Raising a lower bound with T1 and T2 operators, a few at a time: 4 electrons in 4 orbitals of ethenethiol with its C1–C2 bond stretched to 2.40 Å, with one electron added

Ethenethiol (C₂H₄S, SMILES C=CS, with its heavy atoms numbered from the left), with its C1–C2 bond stretched from 1.32 to 2.40 Å. Bond lengths in Å: C2–S 1.75. We keep 4 electrons in 4 localized RHF/6-31G* orbitals, and freeze the other 28. Filled in the mean field: 1 = σ(C1–C2), 2 = p(C1). Empty: 3 = π*(C2–S), 4 = σ*(C1–C2).

Let a_p and b_p remove an up and a down electron from orbital p, and E_pq = a_p†a_q + b_p†b_q. Then H = Σ h_pq E_pq + ½ Σ (pq|rs) (E_pq E_rs − δ_qr E_ps) is defined by these rounded integrals, with h_pq = h_qp and (pq|rs) = (qp|rs) = (rs|pq). Any others are set to zero. That can drop small repulsion integrals, apart from their mean field, which we add to h. With that and the rounding, this H is only a model of the active space. Energies are in millihartree.
h11 = −1681, h22 = −1316, h33 = −1232, h44 = −1397, h14 = −40, h23 = 2
(11|11) = 587, (11|22) = 291, (11|33) = 469, (11|44) = 386, (22|22) = 495, (22|33) = 236, (22|44) = 476, (33|33) = 514, (33|44) = 293, (44|44) = 589
(12|12) = 11, (13|13) = 55, (14|14) = 80, (23|23) = 36, (24|24) = 28, (34|34) = 11
(11|14) = −93, (11|23) = 44, (22|14) = 72, (22|23) = −73, (33|14) = −91, (33|23) = 63, (44|14) = 74, (44|23) = −54
(12|13) = 17, (12|24) = 11, (12|34) = −9, (13|24) = −3, (13|34) = −21, (14|23) = −41, (24|34) = −6

Here we add one electron, and keep the same orbitals and geometry.

E₀ is the lowest energy of this finite-basis H for 5 electrons with total spin 1/2. ⟨H⟩ is linear in the moments γ_pq = ⟨E_pq⟩ and Γ(pq|rs) = ⟨E_pq E_rs⟩ − δ_qr γ_ps, the spin-free one- and two-electron reduced density matrices (RDMs). As H is real, we can take the state to be real, with γ_pq = γ_qp and Γ(pq|rs) = Γ(rs|pq) = Γ(qp|sr). Minimizing ⟨H⟩ over all values of the moments that meet a chosen set of necessary conditions is a semidefinite program, and gives a lower bound (the variational 2-RDM method, or bootstrap).

Our operators are the excitations E_pq, the triplet excitations M_pq = √6 b_p†a_q, the singlet pairs S_pq = b_q a_p + b_p a_q, the triplet pairs T_pq = √6 a_q a_p, the hole pairs S† and T†, and c_p = √2 a_p and c†. The square roots only clear fractions. Averaging a state over all directions of its spin leaves γ and Γ unchanged, so we always do so, for trial states too. Then γ and Γ determine the averages of our operators' products, through ⟨a_p†a_q⟩ = γ_pq/2, ⟨a_p†b_r†b_s a_q⟩ = [2Γ(pq|rs) + Γ(ps|rq)]/6 and ⟨a_p†a_r†a_s a_q⟩ = [Γ(pq|rs) − Γ(ps|rq)]/6, and the same with a and b exchanged.

The N-representability conditions that we impose are:
- Sum rules, two for the number of electrons and one for the total spin: Σ γ_pp = 5, Σ_r Γ(pq|rr) = 4γ_pq and Σ Γ(pq|qp) = −4.
- The square O†O has ⟨O†O⟩ ≥ 0 for every real combination O of the operators in a chosen basis, so that their moment matrix ⟨A†B⟩ is positive semidefinite. It has a block for each type of operator, and the constant 1 counts as type E. Complete blocks give the P (S, T), Q (S†, T†) and G (E, M) conditions.

For a cubic operator O, the three-body terms cancel in the anticommutator {O†, O} = O†O + OO†, which we take as its square. So ⟨{O†, O}⟩ ≥ 0 is one more condition on the same moments (Erdahl). Cubic operators in the basis get blocks of their own, with entries ⟨{A†, B}⟩. The blocks Ec and Ma hold the products E_pq c_r (spin 1/2) and M_pq a_r (spin 3/2), and if complete they give the T2 condition. Sc and Ta hold S_pq c_r (spin 1/2) and T_pq a_r (spin 3/2), and give T1. Not all are independent, as S_pq c_r + S_qr c_p + S_rp c_q = 0.

This H is small enough to diagonalize, so we do that first. To make a trial state, we take the main kets of the exact lowest state, and optimize and round their amplitudes. This trial state, which we don't normalize, gives an upper bound. In its kets, pq creates the singlet pair a_p†b_q† + a_q†b_p†, pp creates a_p†b_p†, and a lone p creates a_p†.
ψ = 100|11 22 3⟩ + 27|14 22 3⟩ − 11|22 44 3⟩ + 10|13 22 4⟩ − 7|14 33 2⟩ − 6|11 44 3⟩ + 5|11 33 2⟩ − 2|24 33 1⟩ − 2|33 44 2⟩
Its energy is U ≈ −3740.428. The orbitals hold 1.87, 1.98, 1.01 and 0.13 electrons, each rounded separately. By the gap we mean U minus the lower bound, and by a gain or loss a rise or fall of the lower bound. We also use E₀ to judge our progress and decide when to stop.

We start with every linear and quadratic operator in the basis. The bound is then −3747.96.

At each step we look for single operators or small groups that would rule out the current minimizer, and shortlist them, mainly by cheap estimates that use ψ. We try each candidate by solving again, and keep the one that raises the bound most per operator. Those that we show or work through are picked afterwards: the winner, and a sample that favours large gains and violations. Choices are made before rounding, and ties or very near ties are broken arbitrarily. Gains, losses and computed bounds follow from the rounded gaps, so a very small gain or loss shows as zero. Moments, matrix entries, weights and other diagnostics are each rounded from unrounded values, so they can disagree in the last digits, or show as zero when small. Numbers are computed in floating point unless they are called proved. Proved bounds are rounded outwards, and the windows between them come from the printed numbers. By the minimizer we mean the optimal moments, taken near their analytic centre if they aren't unique.

The dual solution is a certificate: it writes ⟨H⟩ as the bound plus nonnegative terms, such as weighted squares. A term's slack is its value in ψ, so the slacks add up to the gap and show where the bound, or ψ, falls short. In a tight certificate, an operator's square can therefore have a large weight only if the operator nearly annihilates ψ. A certificate's split into squares isn't unique, so squares that we quote in different places can come from different splits. If a square averages to −v at the minimizer, forcing it up to zero should raise the bound by about kv²/2, where k is its stiffness. A new operator often gains more than that, since it allows other squares too. One extra solve gives the stiffness of every square: 1/k = gᵀ(∇²Φ)⁻¹g, where g is the gradient of that average with respect to the independent moments, and Φ = −μ Σ log det is the interior-point solver's barrier, summed over the blocks and scalar inequalities, at the central path's point with μ = gap/200.

Step 1. The gap is 7.53. We try 22 candidates, and show 8.
Slack in each block or other part of the certificate, leaving out any that rounds to zero: E 4.3, M 0.4, S 0.1, S† 1.3, T† 1.4.
Terms with most slack, taking at most one from each block: the square of E44 + 0.81 E14 + 0.8 E22 − 2.69 + … with weight 221 has 3.6; the square of T14† − 0.07 T23† with weight 45 has 1.2; the square of S13† + 0.26 S12† + 0.11 S24† − 0.05 S34† with weight 61 has 0.9.
(a) The minimizer has Γ(11|44) = 0.18 (0.12 in ψ) and γ11 = 1.850 (1.873 in ψ). For A = M11a4, B = M41a4 and C = M31a3,
⟨{A†, A}⟩ = 3γ11 − 3Γ(11|11) − Γ(11|44) − 2Γ(14|41) = 0.047
⟨{A†, B}⟩ = 3γ14 − 3Γ(11|14) − 3Γ(14|44) = −0.033, ⟨{B†, B}⟩ = 3γ44 − Γ(11|44) − 2Γ(14|41) − 3Γ(44|44) = 0.12
⟨{A†, C}⟩ = −2Γ(13|34) − Γ(14|33) = −0.38, ⟨{B†, C}⟩ = −Γ(33|44) − 2Γ(34|43) = −0.18, ⟨{C†, C}⟩ = 3γ33 − Γ(11|33) − 2Γ(13|31) − 3Γ(33|33) = 3.07
So O = A + 0.4B + 0.15C has ⟨{O†, O}⟩ = −0.027, against 0.028 in ψ.
Adding M11a4, M31a3 and M41a4 would give the enlarged matrix the lowest eigenvalue −0.023, whose eigenvector's square has stiffness 1700, which suggests a gain of 0.45. They gain 0.55, though none of them helps alone.
(b) The minimizer has Γ(33|44) = 0.24 (0.14 in ψ). For A = E43c3,
⟨{A†, A}⟩ = γ44 + Γ(33|33) − Γ(33|44) = −0.024
So O = A has ⟨{O†, O}⟩ = −0.024, against 0.011 in ψ.
Adding E43c3 would give eigenvalue −0.024 and stiffness 3500, so we expect 1.0. It gains 0.66.
Gains from other candidates: S11c2, S14c2 and S44c2 → 0.73; S11c2 and S44c2 → 0.65; S14c2 and S44c2 → 0.04; S22c4 and S44c1 → 0.08; S33c1 → 0.26; S33c2 and S44c2 → 0.05.
We keep E43c3, which takes two electrons from π*(C2–S) and puts one into σ*(C1–C2).

Step 2. The gap is 6.87. We try 40 candidates, and show 7.
The off-diagonal moments that lower the minimizer's energy most, relative to ψ, are Γ(14|23) = 0.15 (0.11 in ψ; coefficient −82 in ⟨H⟩), Γ(14|14) = −0.23 (−0.20 in ψ; coefficient 80 in ⟨H⟩) and Γ(11|14) = 0.396 (0.381 in ψ; coefficient −186 in ⟨H⟩).
Gains from some candidates: E12c3 → 0.15; E12c3 and E44c4 → 0.30; M11a3, M13a4, M41a3 and M43a4 → 0.15; M11a4, M31a2, M31a3, M32a4 and M41a4 → 0.95; S11c2, S33c2 and S44c2 → 0.37; S22c1, S33c1 and S44c1 → 0.20; S33c1 and S44c1 → 0.16.
A larger group can help where its members can't. So when progress is slow, we may also add many of a block's operators at once, and repeatedly drop those that the certificate needs least. Of the groups along the way that are small enough for one step (never over 14) and keep over 15% of the gain that the pruning starts with, we take the one that gains most per operator. Blocks that are hardly violated or lack fewer than four operators are left out. A dash means that the operators added gain too little to be worth pruning, or that pruning left no such group.
block | lowest eigenvalue if complete | missing operators | gain from all | group left by pruning | its gain | per operator
Ec | −0.066 | 63 | 4.39 | E11c1, E11c4, E14c1, E14c4, E22c1, E22c4, E23c1, E23c4, E31c2, E32c1, E33c1, E33c4, E34c2, E44c1 | 2.15 | 0.15
Ma | −0.059 | 24 | 2.70 | M11a2, M11a3, M12a4, M13a4, M22a3, M32a3, M41a2, M41a3, M43a4 | 2.08 | 0.23
Sc | −0.11 | 24 | 1.15 | S11c2, S11c3, S13c4, S33c2, S34c1, S44c2, S44c3 | 0.93 | 0.13
We keep M11a2, M11a3, M12a4, M13a4, M22a3, M32a3, M41a2, M41a3 and M43a4.

Step 3. The gap is 4.79. We try 29 candidates, and show 6.
Slack by part: E 2.34, S 0.13, S† 0.90, T† 0.72, Ec 0.24, Ma 0.46.
The minimizer has Γ(33|44) = 0.23 (0.14 in ψ). For A = E43c3, B = E13c3 and C = E12c3,
⟨{A†, A}⟩ = γ44 + Γ(33|33) − Γ(33|44) = 0
⟨{A†, B}⟩ = γ14 − Γ(14|33) = 0.013, ⟨{B†, B}⟩ = γ11 − Γ(11|33) + Γ(33|33) = 0.05
⟨{A†, C}⟩ = Γ(12|34) = 0.023, ⟨{B†, C}⟩ = Γ(12|31) + Γ(23|33) = −0.01, ⟨{C†, C}⟩ = 2γ11 − Γ(11|33) + 2Γ(12|21) + Γ(22|33) = 0.17
So O = A − 0.2B − 0.1C has ⟨{O†, O}⟩ = −0.0065, against 0.0072 in ψ.
Adding E12c3 and E13c3 would give eigenvalue −0.0065 and stiffness 5000, so we expect 0.11. They gain 0.12, and separately they gain 0.07 and 0.06.
Other candidates:
add | lowest eigenvector of the enlarged matrix | eigenvalue −v | eigenvector's square in ψ | k | kv²/2 | gain
E13c3 | E43c3 − 0.2 E13c3 | −0.0031 | 0.010 | 7600 | 0.04 | 0.06
E23c4 | E43c3 + 0.05 E23c4 | −0.0045 | 0.015 | 2500 | 0.03 | 0.06
M42a4 | 0.7 M12a4 + 0.5 M22a3 + 0.3 M42a4 − 0.3 M11a3 + … | −0.021 | 0.0073 | 850 | 0.19 | 0.36
S11c2, S33c2, S44c2 | 0.9 S44c2 + 0.5 S33c2 + 0.1 S11c2 | −0.077 | 0.017 | 190 | 0.56 | 0.38
S33c1, S44c1 | 0.8 S33c1 + 0.6 S44c1 | −0.058 | 0.038 | 120 | 0.20 | 0.13
We keep M42a4, which takes two electrons from p(C1) and σ*(C1–C2) and puts one into σ*(C1–C2).

Step 4. The gap is 4.43. We try 45 candidates, and show 13.
Terms with most slack: the square of E14 + 0.98 E44 + 0.69 E22 − 2.46 + … with weight 155 has 2.0; the square of T14† − 0.08 T23† with weight 27 has 0.7; the square of S13† + 0.58 S12† + 0.52 S24† − 0.05 S34† with weight 78 has 0.6.
(a) The minimizer has γ44 = 0.20 (0.13 in ψ). For A = S44c2, B = S33c2 and C = S11c2,
⟨{A†, A}⟩ = 8 − 4γ22 − 8γ44 + 4Γ(22|44) + 4Γ(44|44) = 0.08
⟨{A†, B}⟩ = 4Γ(34|34) = −0.063, ⟨{B†, B}⟩ = 8 − 4γ22 − 8γ33 + 4Γ(22|33) + 4Γ(33|33) = 0.02
⟨{A†, C}⟩ = 4Γ(14|14) = −0.87, ⟨{B†, C}⟩ = 4Γ(13|13) = 0.01, ⟨{C†, C}⟩ = 8 − 8γ11 − 4γ22 + 4Γ(11|11) + 4Γ(11|22) = 6.95
So O = A + 0.7B + 0.1C has ⟨{O†, O}⟩ = −0.10, against 0.028 in ψ.
Adding S11c2, S33c2 and S44c2 would give eigenvalue −0.070 and stiffness 160, so we expect 0.39. They gain 0.29, though none of them helps alone.
(b) The minimizer has Γ(33|44) = 0.23 (0.14 in ψ). For A = E43c3, B = E12c3 and C = E23c1,
⟨{A†, A}⟩ = γ44 + Γ(33|33) − Γ(33|44) = 0
⟨{A†, B}⟩ = Γ(12|34) = 0.026, ⟨{B†, B}⟩ = 2γ11 − Γ(11|33) + 2Γ(12|21) + Γ(22|33) = 0.17
⟨{A†, C}⟩ = −Γ(12|43) − Γ(13|42) = 0.047, ⟨{B†, C}⟩ = −Γ(12|12) = −0.01, ⟨{C†, C}⟩ = 2γ22 − Γ(11|22) + Γ(11|33) + 2Γ(23|32) = 0.26
So O = A − 0.2B − 0.2C has ⟨{O†, O}⟩ = −0.013, against 0.014 in ψ.
Adding E12c3 and E23c1 would give eigenvalue −0.012 and stiffness 1600, so we expect 0.12. They gain 0.13, and separately they gain 0.04 and 0.08.
Gains from other candidates: E12c3 and E21c3 → 0.10; E13c3 and E21c3 → 0.06; E22c1, E23c4 and E33c1 → 0.24; E22c1, E33c1 and E44c1 → 0.08; E23c1 → 0.08; M31a4 → 0.08; S11c2, S22c3 and S44c2 → 0.09; S11c2 and S44c2 → 0.03; S33c1 → 0.00; S33c1, S33c4 and S44c1 → 0.19; S33c1 and S44c1 → 0.12.
We keep S11c2, S33c2 and S44c2. To see why S44c2 and S11c2 go together, note that S44c2|22 44 3⟩ = S11c2|11 22 3⟩. These kets have amplitudes −11 and 100 in ψ, so they cancel in S44c2 + 0.11 S11c2. Its square averages to 0.0088 in ψ, against 0.10 for S44c2 alone. The new certificate has S11c2 in the square of S44c2 + 0.32 S33c2 + 0.12 S11c2, with weight 5.8.

Step 5. The gap is 4.14. We try 32 candidates, and show 8.
The minimizer has Γ(22|33) = 1.93 (1.99 in ψ). For A = S33c2 and B = S44c3,
⟨{A†, A}⟩ = 8 − 4γ22 − 8γ33 + 4Γ(22|33) + 4Γ(33|33) = 0.012
⟨{A†, B}⟩ = −4Γ(24|34) = −0.278, ⟨{B†, B}⟩ = 8 − 4γ33 − 8γ44 + 4Γ(33|44) + 4Γ(44|44) = 3.56
So O = A + 0.1B has ⟨{O†, O}⟩ = −0.0080, against 0.071 in ψ.
Adding S44c3 would give eigenvalue −0.018 and stiffness 110, so we expect 0.02. It gains 0.04.
Other candidates:
add | eigenvector | −v | in ψ | k | kv²/2 | gain
E12c3 | E43c3 − 0.2 E12c3 | −0.0042 | 0.0067 | 2100 | 0.02 | 0.05
E12c3, E23c1 | E43c3 − 0.2 E23c1 − 0.2 E12c3 | −0.013 | 0.012 | 1300 | 0.11 | 0.14
E23c1 | E43c3 − 0.2 E23c1 | −0.0081 | 0.017 | 1500 | 0.05 | 0.09
M31a4 | 0.7 M11a3 + 0.6 M31a4 + 0.2 M12a4 − 0.2 M13a4 + … | −0.015 | 0.025 | 200 | 0.02 | 0.13
S13c4, S14c2, S44c3 | 0.8 S33c2 − 0.4 S14c2 + 0.3 S13c4 + 0.1 S11c2 + … | −0.048 | 0.053 | 160 | 0.18 | 0.20
S14c2, S22c3 | 0.9 S44c2 − 0.4 S14c2 + 0.2 S33c2 + 0.2 S11c2 + … | −0.035 | 0.027 | 250 | 0.15 | 0.17
S14c2, S44c3 | 0.9 S33c2 − 0.5 S14c2 + 0.1 S11c2 + 0.1 S44c3 + … | −0.039 | 0.052 | 170 | 0.13 | 0.18
We keep M31a4, which takes two electrons from σ(C1–C2) and σ*(C1–C2) and puts one into π*(C2–S). Since M31a4 takes an electron from the nearly empty σ*(C1–C2), and its adjoint puts an electron into the nearly full σ(C1–C2), both nearly annihilate ψ, and its square averages to only 0.011 there. The new certificate has M31a4 in the square of M11a3 + 0.35 M11a2 + 0.31 M31a4 − 0.22 M43a4 + …, with weight 19, and its cross terms with M31a4 supply −28 of the coefficient −42 of Γ(13|43) in ⟨H⟩.

Step 6. The gap is 4.01. We try 51 candidates, and show 7.
The minimizer has Γ(33|44) = 0.21 (0.14 in ψ). For A = E43c3 and B = E13c3,
⟨{A†, A}⟩ = γ44 + Γ(33|33) − Γ(33|44) = 0
⟨{A†, B}⟩ = γ14 − Γ(14|33) = 0.0090, ⟨{B†, B}⟩ = γ11 − Γ(11|33) + Γ(33|33) = 0.038
So O = A − 0.2B has ⟨{O†, O}⟩ = −0.0021, against 0.010 in ψ.
Adding E13c3 would give eigenvalue −0.0020 and stiffness 1700, so we expect less than 0.01. It gains 0.02.
Other candidates:
add | eigenvector | −v | in ψ | k | kv²/2 | gain
E13c2, E21c3, E23c1 | 0.9 E43c3 − 0.3 E23c1 − 0.2 E21c3 − 0.2 E13c2 | −0.0086 | 0.012 | 1700 | 0.06 | 0.08
E23c1 | E43c3 − 0.1 E23c1 | −0.0056 | 0.016 | 1500 | 0.02 | 0.05
E23c4 | E43c3 + 0.07 E23c4 | −0.011 | 0.020 | 700 | 0.04 | 0.07
S13c4 | 0.7 S33c2 + 0.5 S13c4 + 0.4 S44c2 + 0.06 S11c2 | −0.016 | 0.033 | 420 | 0.05 | 0.05
S13c4, S14c2, S22c3 | 0.8 S44c2 + 0.4 S33c2 + 0.3 S13c4 − 0.3 S14c2 + … | −0.034 | 0.034 | 290 | 0.17 | 0.14
S22c3 | S44c2 + 0.2 S33c2 + 0.1 S11c2 + 0.07 S22c3 | −0.018 | 0.034 | 250 | 0.04 | 0.06
We keep E23c4, which takes two electrons from π*(C2–S) and σ*(C1–C2) and puts one into p(C1).

Step 7. The gap is 3.94. We try 42 candidates, and show 7.
Gains from some candidates: E12c3, E22c1 and E33c1 → 0.08; S12c4 → 0.03; S13c4 and S14c2 → 0.07; S13c4 and S24c1 → 0.05; S14c2 → 0.04; S14c2 and S22c3 → 0.07; S22c3 → 0.02.
We again try pruning whole blocks.
block | lowest eigenvalue if complete | missing operators | gain from all | group left by pruning | its gain | per operator
Ec | −0.036 | 62 | 1.82 | E11c1, E11c4, E14c1, E14c4, E21c3, E22c1, E22c4, E23c1, E31c2, E32c1, E33c1, E33c4, E34c2, E44c1 | 0.88 | 0.063
Ma | −0.024 | 13 | 0.14 | M11a4, M12a3, M21a2, M21a3, M23a4, M31a2, M31a3, M32a4, M33a4, M41a4, M42a3 | 0.13 | 0.012
Sc | −0.028 | 21 | 0.12 | S13c4, S24c1 | 0.05 | 0.025
We keep E11c1, E11c4, E14c1, E14c4, E21c3, E22c1, E22c4, E23c1, E31c2, E32c1, E33c1, E33c4, E34c2 and E44c1.

Step 8. The gap is 3.06. We try 31 candidates, and show 4.
Slack by part: E 0.86, M 0.01, S† 0.56, T† 0.05, Ec 1.14, Ma 0.42, Sc 0.02.
Gains from some candidates: E12c2 → 0.09; E13c2 → 0.11; S13c4 and S34c1 → 0.06; S22c3 → 0.02.
We again try pruning whole blocks.
block | lowest eigenvalue if complete | missing operators | gain from all | group left by pruning | its gain | per operator
Ec | −0.029 | 48 | 0.94 | E11c2, E11c3, E12c4, E13c1, E13c2, E14c2, E32c3, E34c3, E41c1, E42c1, E43c4, E44c2, E44c3 | 0.41 | 0.032
Ma | −0.010 | 13 | 0.07 | – | – | –
Sc | −0.041 | 21 | 0.15 | – | – | –
We keep E13c2, which takes two electrons from p(C1) and π*(C2–S) and puts one into σ(C1–C2).

Step 9. The gap is 2.951. We try 32 candidates, and show 8.
Terms with most slack: the square of E33c1 − 0.96 E44c1 + 0.85 E11c1 − 0.8 E33c4 + … with weight 13 has 1.0; the square of E14 + 0.79 E44 + 0.5 E22 − 1.97 + … with weight 120 has 0.8; the square of S13† + 0.82 S12† + 0.63 S24† − 0.07 S34† with weight 68 has 0.5.
The minimizer has γ44 = 0.17 (0.13 in ψ). For A = S44c2, B = S24c1 and C = S11c2,
⟨{A†, A}⟩ = 8 − 4γ22 − 8γ44 + 4Γ(22|44) + 4Γ(44|44) = 0.10327
⟨{A†, B}⟩ = 2γ14 + 2Γ(12|24) − 2Γ(14|44) = 0.0910, ⟨{B†, B}⟩ = 4 − 2γ11 − 2γ22 − 2γ44 + Γ(11|22) + Γ(11|44) + 2Γ(22|44) + 2Γ(24|42) = 0.118
⟨{A†, C}⟩ = 4Γ(14|14) = −0.8466, ⟨{B†, C}⟩ = 2γ14 − 2Γ(11|14) − 2Γ(12|24) − 2Γ(14|22) = −0.788, ⟨{C†, C}⟩ = 8 − 8γ11 − 4γ22 + 4Γ(11|11) + 4Γ(11|22) = 6.948
So O = A + 0.17B + 0.14C has ⟨{O†, O}⟩ = −0.00076, against 0.0087 in ψ.
Adding S24c1 would give eigenvalue −0.00079 and stiffness 360, so we expect less than 0.001. It gains 0.002.
Other candidates:
add | eigenvector | −v | in ψ | k | kv²/2 | gain
E12c2 | 0.4 E33c1 + 0.4 E43c3 + 0.3 E11c4 − 0.2 E12c2 + … | −0.0020 | 0.0093 | 19000 | 0.038 | 0.095
E32c4 | 0.5 E43c3 + 0.4 E33c1 + 0.4 E14c1 − 0.2 E32c4 + … | −0.0011 | 0.0083 | 3900 | 0.002 | 0.014
E42c3 | 0.4 E43c3 + 0.4 E14c1 + 0.4 E33c4 + 0.03 E42c3 + … | −0.0015 | 0.013 | 4300 | 0.005 | 0.059
M21a4 | 0.7 M11a3 + 0.4 M12a4 + 0.4 M22a3 + 0.2 M21a4 + … | −0.0018 | 0.012 | 4200 | 0.007 | 0.029
S13c4 | 0.9 S44c2 + 0.4 S13c4 + 0.2 S33c2 + 0.1 S11c2 | −0.0040 | 0.016 | 420 | 0.003 | 0.011
S13c4, S22c3, S44c3 | 0.9 S44c2 + 0.3 S13c4 − 0.2 S33c2 + 0.1 S11c2 + … | −0.024 | 0.013 | 320 | 0.092 | 0.125
S22c3 | S44c2 + 0.1 S11c2 + 0.06 S22c3 − 0.05 S33c2 | −0.013 | 0.021 | 300 | 0.025 | 0.051
We keep E12c2, which takes two electrons from p(C1) and puts one into σ(C1–C2).

Step 10. The gap is 2.856. We try 36 candidates, and show 6.
The minimizer has γ44 = 0.17 (0.13 in ψ). For A = S44c2, B = S11c2 and C = S22c3,
⟨{A†, A}⟩ = 8 − 4γ22 − 8γ44 + 4Γ(22|44) + 4Γ(44|44) = 0.103
⟨{A†, B}⟩ = 4Γ(14|14) = −0.847, ⟨{B†, B}⟩ = 8 − 8γ11 − 4γ22 + 4Γ(11|11) + 4Γ(11|22) = 6.94
⟨{A†, C}⟩ = −4Γ(24|34) = −0.21, ⟨{B†, C}⟩ = −4Γ(12|13) = 0.02, ⟨{C†, C}⟩ = 8 − 8γ22 − 4γ33 + 4Γ(22|22) + 4Γ(22|33) = 3.83
So O = A + 0.12B + 0.05C has ⟨{O†, O}⟩ = −0.012, against 0.018 in ψ.
Adding S22c3 would give eigenvalue −0.012 and stiffness 360, so we expect 0.026. It gains 0.046.
Other candidates:
add | eigenvector | −v | in ψ | k | kv²/2 | gain
E21c2 | 0.5 E14c1 + 0.4 E23c1 + 0.3 E21c3 + 0.3 E21c2 + … | −0.0023 | 0.0042 | 4100 | 0.011 | 0.023
E34c3 | 0.4 E44c1 + 0.4 E33c4 + 0.4 E14c1 + 0.024 E34c3 + … | −0.00079 | 0.011 | 49000 | 0.015 | 0.052
E34c3, E42c3, E43c2 | 0.4 E14c1 + 0.4 E43c3 + 0.4 E33c4 + 0.4 E44c1 + … | −0.0049 | 0.014 | 2200 | 0.026 | 0.144
M21a4 | 0.7 M12a4 + 0.5 M22a3 + 0.4 M11a3 + 0.2 M21a4 + … | −0.0018 | 0.011 | 9800 | 0.016 | 0.043
S34c1 | S44c2 + 0.1 S11c2 − 0.1 S34c1 − 0.03 S33c2 | −0.0026 | 0.0058 | 490 | 0.002 | 0.009
We keep E34c3, which takes two electrons from π*(C2–S) and σ*(C1–C2) and puts one into π*(C2–S).

In tables, O combines the new operators, and perhaps some already in the basis, so that its square has a negative average at the minimizer.

Steps 11 to 19, showing only what we keep:
step | gap | add | O | ⟨{O†, O}⟩ | in ψ | gain
11 | 2.804 | E31c3 | (no short one found with round coefficients and a sizeable violation) | – | – | 0.054
12 | 2.750 | E42c3 | (no short one found with round coefficients and a sizeable violation) | – | – | 0.050
13 | 2.700 | E43c2 | (no short one found with round coefficients and a sizeable violation) | – | – | 0.045
14 | 2.655 | E21c2 | (no short one found with round coefficients and a sizeable violation) | – | – | 0.038
15 | 2.617 | E12c3 | (no short one found with round coefficients and a sizeable violation) | – | – | 0.042
16 | 2.575 | E32c4 | (no short one found with round coefficients and a sizeable violation) | – | – | 0.041
17 | 2.534 | E41c1 | (no short one found with round coefficients and a sizeable violation) | – | – | 0.043
18 | 2.491 | E41c4 | (no short one found with round coefficients and a sizeable violation) | – | – | 0.035
19 | 2.456 | M21a4 | M12a4 + 0.5 M22a3 − 0.44 M11a2 + 0.23 M21a4 + 0.09 M32a3 − 0.07 M13a4 | −0.00031 | 0.010 | 0.041

At steps 4, 6, 14 and 18 we also tried adding many operators at once and pruning them, but got no better small group. With 42 operators added, the bound is −3742.843 and the gap is 2.415. We stop here to keep the program small.

To judge what completing one block would gain, we can add up kv²/2 over the negative eigenvectors that it would have at the last minimizer:
block | lowest eigenvalue | Σ kv²/2 | gain
Ec | −0.0094 | 0.085 | 0.300
Ma | −0.0026 | 0.008 | 0.011
Sc | −0.023 | 0.069 | 0.041
Ta | 0.022 | 0 | 0.000
Completing every cubic block would leave a gap of 2.059.

The sum-of-squares certificate for the conditions that we chose, rounded to rational numbers and verified in exact arithmetic, proves E₀ ≥ −3742.844. These are some of its main squares:
weight | operator | slack
107 | E14 + 0.83 E44 + 0.56 E22 − 2.14 + … | 0.78
64 | S22† + 0.3 S11† − 0.29 S23† + 0.12 S44† + … | 0.01
29 | M12a4 − 0.47 M11a2 + 0.47 M22a3 + 0.17 M21a4 + … | 0.30
19 | E44c1 − 0.9 E33c1 − 0.83 E11c1 + 0.79 E33c4 + … | 0.87
11 | M11a3 − 0.38 M43a4 − 0.2 M13a4 + 0.2 M41a3 + … | 0.08
5.4 | E14c1 + 0.78 E23c1 + 0.77 E21c3 + 0.67 E11c4 + … | 0.08
Note that S22†|11 44 3⟩ = S44†|11 22 3⟩. These kets have amplitudes −6 and 100 in ψ, so they cancel in S22† + 0.06 S44†. Its square averages to 0.00003 in ψ, against 0.013 for S22† alone.
Since M12a4 puts an electron into the nearly full σ(C1–C2), and its adjoint puts an electron into the nearly full p(C1), both nearly annihilate ψ, and its square averages to only 0.10 there.
Note that (E14c1)†|11 22 3⟩ = −0.5 (E11c4)†|11 22 3⟩. So this ket of ψ is annihilated by the adjoint of E14c1 + 0.5 E11c4. Its square averages to 0.42 in ψ, against 2.2 for E14c1 alone.

With the trial state, we have proved −3742.844 ≤ E₀ ≤ −3740.427, a window of 2.417. Our earlier diagonalization gave E₀ ≈ −3740.481, so the lower bound is off by 2.363 and the upper by 0.054.